The dipole polarizability of Hulthén's screened hydrogen atom (screening 1), in three dimensions

One particle moves in the 3D continuum with H = −½∇² + V and V = −1/(exp(r) − 1). The positive function ψ = [exp(−r/2) − exp(−3r/2)]/r solves Hψ = Eψ with E = −1/8, and so is the ground state. For W = r cos θ, bound α = 2⟨Wψ|(H − E)⁻¹|Wψ⟩/⟨ψ|ψ⟩ from both sides, using only averages in ψ. Bounds are rounded outwards. Widths are taken from the printed bounds; other table entries, intermediate steps and diagnostics use unrounded values.

As an exception, percentages come from the printed numbers.

The density ψ² has ⟨r⟩ = 11/6, ⟨r²⟩ = 85/18, ⟨r³⟩ = 575/36 and ⟨r⁴⟩ = 3661/54. With u = rψ′/ψ, ⟨u²⟩ = 23/8, ⟨u²r⟩ = 141/16 and ⟨u²r²⟩ = 2461/72, and by parts ⟨2urᵏ⟩ = −(k + 3)⟨rᵏ⟩. The angular factor Y = cos θ has mean square 1/3, and −r²∇²Y = 2Y.

For a trial response Fψ, the energy above E is ½⟨|∇F|²⟩, so Hylleraas's principle reads α ≥ ⟨4FW − |∇F|²⟩. With F = f(r)Y this is (1/3)⟨4fr − f′² − 2f²/r²⟩. The best multiple of r gives Kirkwood's α ≥ (1/3)×(85/9)²/3 = 7225/729 ≈ 9.910. Adding r² gives the matrix [3, 22/3; 22/3, 85/3] and source v = (85/9, 575/18), so f = 300r/281 + 1435r²/1686 and α ≥ (1/3)×(1131125/30348) = 1131125/91044 ≈ 12.423.

From above, take any flow J that carries the induced charge, −∇·(ψ²J) = 2ψ²W. Then ⟨4FW − |∇F|²⟩ = ⟨|J|² − |J − ∇F|²⟩, so α ≤ ⟨|J|²⟩ (Thomson's principle), with no need for a gap. For J = aY r̂ + br∇Y, any a(r) fixes 2b = 2r² + ra′ + (2 + 2u)a, and α ≤ (1/3)⟨a² + 2b²⟩. A purely angular flow gives α ≤ (2/3)⟨r⁴⟩ = 3661/81 ≈ 45.20. For a = c, the bound is (1/6)[7322/27 − 2×(85/3)c + Bc²], with B = 4×(23/8) − 6 = 11/2. At c = 170/33 it is α ≤ 18596/891 ≈ 20.88. Two terms have B = [11/2, 53/4; 53/4, 47] and the source 3v, so a = 990/1327 + 7280r/3981 and α ≤ 1339972/107487 ≈ 12.467.

With n terms on each side (powers 1, 2, 3, 4, … in f, and one lower in a):
n | ms | α ≥ | α ≤ | width/α
1 | 2 | 9.9 | 20.9 | 88%
2 | 3 | 12.423 | 12.467 | 0.35%
3 | 5 | 12.4339 | 12.4415 | 0.061%
4 | 9 | 12.43499 | 12.43593 | 0.0076%
6 | 20 | 12.435054 | 12.435066 | 9.7×10⁻⁵%
8 | 37 | 12.4350557 | 12.4350609 | 4.2×10⁻⁵%
12 | 91 | 12.43505601 | 12.43505605 | 3.2×10⁻⁷%

Before rounding, the width is exactly ⟨|J − ∇F|²⟩. The flow accounts for 77% of it at n = 1 and 73% at n = 2. Kirkwood's value, 7225/729, is 20% too low. Read backwards with the last row, Unsöld's α ≤ 2⟨W²⟩/Δ limits the gap Δ from E to this channel's spectrum to at most 0.2532, which says less than the continuum's threshold, 1/8 above E.